Order of two Bloch levels at X in a rectangular lattice with plane group pg

A particle in the infinite continuum has H = −∇² + V, with

V = −1.5 C₁ + 0.8 C₂ + C₃
C₁ = cos x
C₂ = sin x sin y
C₃ = sin 2x cos y

The coordinates are the phases bᵢ·r of the cell's reciprocal basis, so ∇² = ∂x² + 2∂y², with energies in units of ħ²b₁²/2m. Reciprocal vectors G = (h, j) have integer entries, and |G|² = h² + 2j².

At Bloch vector k = (1/2, 0), sector A is odd under (x, y) → (−x, y + π). Sector B is even under (−x, y + π). Bound their lowest levels, E_A and E_B, and Δ = E_B − E_A.

Bounds are rounded outwards (lower ones down, upper ones up). Percentages and bounds on Δ come from the printed numbers.

Term by term V ≥ −(1.5×1 + 0.8×1 + 1×1) = −3.3, and subdividing the cell proves V ≥ v = −2.28.

Sector A has symmetrized waves of kinetic energy 0.25, 2.25, 2.25, …, of which ten are needed.

function | kinetic energy t | mean square
f₁ = sin(x/2) | 0.25 | 1/2
f₂ = sin(3x/2) | 2.25 | 1/2
f₃ = cos(x/2) cos y | 2.25 | 1/4
f₄ = cos(x/2) sin y | 2.25 | 1/4
f₅ = cos(3x/2) cos y | 4.25 | 1/4
f₆ = cos(3x/2) sin y | 4.25 | 1/4
f₇ = sin(5x/2) | 6.25 | 1/2
f₈ = cos(5x/2) cos y | 8.25 | 1/4
f₉ = cos(5x/2) sin y | 8.25 | 1/4
f₁₀ = cos(7x/2) cos y | 14.25 | 1/4

C₁f₁ = −(1/2) f₁ + (1/2) f₂
C₂f₁ = (1/2) f₄ − (1/2) f₆
C₃f₁ = (1/2) f₅ − (1/2) f₈
Vf₁ = 0.75 f₁ − 0.75 f₂ + 0.4 f₄ + 0.5 f₅ − 0.4 f₆ − 0.5 f₈
C₁f₂ = (1/2) f₁ + (1/2) f₇
C₂f₂ = (1/2) f₄ − (1/2) f₉
C₃f₂ = (1/2) f₃ − (1/2) f₁₀
Vf₂ = −0.75 f₁ + 0.5 f₃ + 0.4 f₄ − 0.75 f₇ − 0.4 f₉ − 0.5 f₁₀

So f₁ has energy θ = 0.25 + 0.75 = 1, and squared couplings (after normalization) w₂ = 0.75² = 0.5625, w₄ = 0.4²/2 = 0.08, w₅ = 0.5²/2 = 0.125, w₆ = 0.4²/2 = 0.08 and w₈ = 0.5²/2 = 0.125. Orthogonal to f₁ and f₂, H ≥ t + v ≥ 2.25 − 2.28 = −0.03. So E = −0.27 is a lower bound if the Schur complement of H − E on f₁ and f₂ is nonnegative. Each other function lowers that by at most the product of its couplings over t + v − E, which leaves 1/2 × [[a, b], [b, c]], with
a = 1.27 − 0.08/0.24 − 0.205/2.24 − 0.125/6.24 ≥ 0.825
c = 2.52 − 0.205/0.24 − 0.5625/4.24 − 0.08/6.24 − 0.125/12.24 ≥ 1.51
|b| = |−0.75 − 0.08/0.24| ≤ 1.084
As a > 0 and ac ≥ b², E_A ≥ −0.27. From above, f₁ + u f₂ has energy (1 − 1.5 u + 2.25 u²)/(1 + u²), and u = 0.47 gives E_A ≤ 0.65.

Sector B starts at t = 0.25, 2.25, 2.25, …, of which ten are needed.

function | t | mean square
g₁ = cos(x/2) | 0.25 | 1/2
g₂ = cos(3x/2) | 2.25 | 1/2
g₃ = sin(x/2) sin y | 2.25 | 1/4
g₄ = sin(x/2) cos y | 2.25 | 1/4
g₅ = sin(3x/2) sin y | 4.25 | 1/4
g₆ = sin(3x/2) cos y | 4.25 | 1/4
g₇ = cos(5x/2) | 6.25 | 1/2
g₈ = sin(5x/2) sin y | 8.25 | 1/4
g₉ = sin(5x/2) cos y | 8.25 | 1/4
g₁₀ = sin(7x/2) cos y | 14.25 | 1/4

C₁g₁ = (1/2) g₁ + (1/2) g₂
C₂g₁ = (1/2) g₃ + (1/2) g₅
C₃g₁ = (1/2) g₆ + (1/2) g₉
Vg₁ = −0.75 g₁ − 0.75 g₂ + 0.4 g₃ + 0.4 g₅ + 0.5 g₆ + 0.5 g₉
C₁g₂ = (1/2) g₁ + (1/2) g₇
C₂g₂ = −(1/2) g₃ + (1/2) g₈
C₃g₂ = (1/2) g₄ + (1/2) g₁₀
Vg₂ = −0.75 g₁ − 0.4 g₃ + 0.5 g₄ − 0.75 g₇ + 0.4 g₈ + 0.5 g₁₀

Here θ = 0.25 − 0.75 = −0.5, and w₂ = 0.75² = 0.5625, w₃ = 0.4²/2 = 0.08, w₅ = 0.4²/2 = 0.08, w₆ = 0.5²/2 = 0.125 and w₉ = 0.5²/2 = 0.125. Keeping g₁ and g₂, with E = −0.847 below 2.25 − 2.28:
a = 0.347 − 0.08/0.817 − 0.205/2.817 − 0.125/6.817 ≥ 0.1579
c = 3.097 − 0.205/0.817 − 0.5625/4.817 − 0.08/6.817 − 0.125/12.817 ≥ 2.7078
|b| = |−0.75 + 0.08/0.817| ≤ 0.6521
As a > 0 and ac ≥ b², E_B ≥ −0.847. From above, g₁ + u g₂ has energy (−0.5 − 1.5 u + 2.25 u²)/(1 + u²), and u = 0.25 gives E_B ≤ −0.691.

So far −1.497 ≤ Δ ≤ −0.421, which already puts B lower. Now let P project on a sector's n functions of least kinetic energy, listed above or not. Ritz's upper bound ignores the rest. Schur's lower bound keeps the couplings to them, but lowers V to −2.28 among them. Aronszajn's lowers W = V + 2.28 ≥ 0 to WP(PWP)⁻¹PW, and also bounds the second level, which Temple's inequality needs.

sector | n | Ritz (upper) | Schur | Aronszajn | Temple | (upper − best lower)/splitting | time
A | 1 | 1.00 | −0.50 | −0.32 | no bound | 113% | 4 ms
A | 4 | 0.49 | 0.27 | 0.33 | −0.32 | 14% | 4 ms
A | 11 | 0.3986 | 0.3909 | 0.3913 | 0.3085 | 0.63% | 4 ms
A | 25 | 0.392233 | 0.392155 | 0.392157 | 0.390396 | 0.0065% | 5 ms
A | 57 | 0.39216257 | 0.39216256 | 0.39216256 | 0.39216253 | 8.6×10⁻⁷% | 8 ms
B | 1 | −0.50 | −1.16 | −1.01 | −2.57 | 44% | 3 ms
B | 4 | −0.704 | −0.816 | −0.802 | −0.873 | 8.4% | 3 ms
B | 11 | −0.7741 | −0.7756 | −0.7755 | −0.7807 | 0.12% | 3 ms
B | 25 | −0.775329 | −0.775346 | −0.775346 | −0.775464 | 0.0015% | 5 ms

Hence −1.16750857 ≤ Δ ≤ −1.16749156, and B is lower. Among all the levels at this k (uncertified), E_A is band 2 and E_B is band 1.

First-order perturbation theory gives Δ = −1.5. Second order gives 1 − 0.6425/2 − 0.205/4 − 0.125/8 ≈ 0.6119 for A, which is provably too high, by about 19% of |Δ|. For B it gives −0.5 − 0.6425/2 − 0.205/4 − 0.125/8 ≈ −0.8881, which is provably too low, by about 9.7% of |Δ|.

Against E_A ≈ 0.39216, at n = 11 the Ritz value, 0.39856, is 0.00640 too high and the Schur bound, 0.39097, is 0.00119 too low. The omitted part of the state has mean kinetic energy 13 and mean potential −0.6 (uncertified), where the bound assumes −2.28. Giving every omitted function the least of their kinetic energies, 10.25, makes the Schur bound 0.38842, which multiplies its error by 3.1. Using the floor −3.3 instead makes the Schur bound 0.39005, which multiplies its error by 1.8.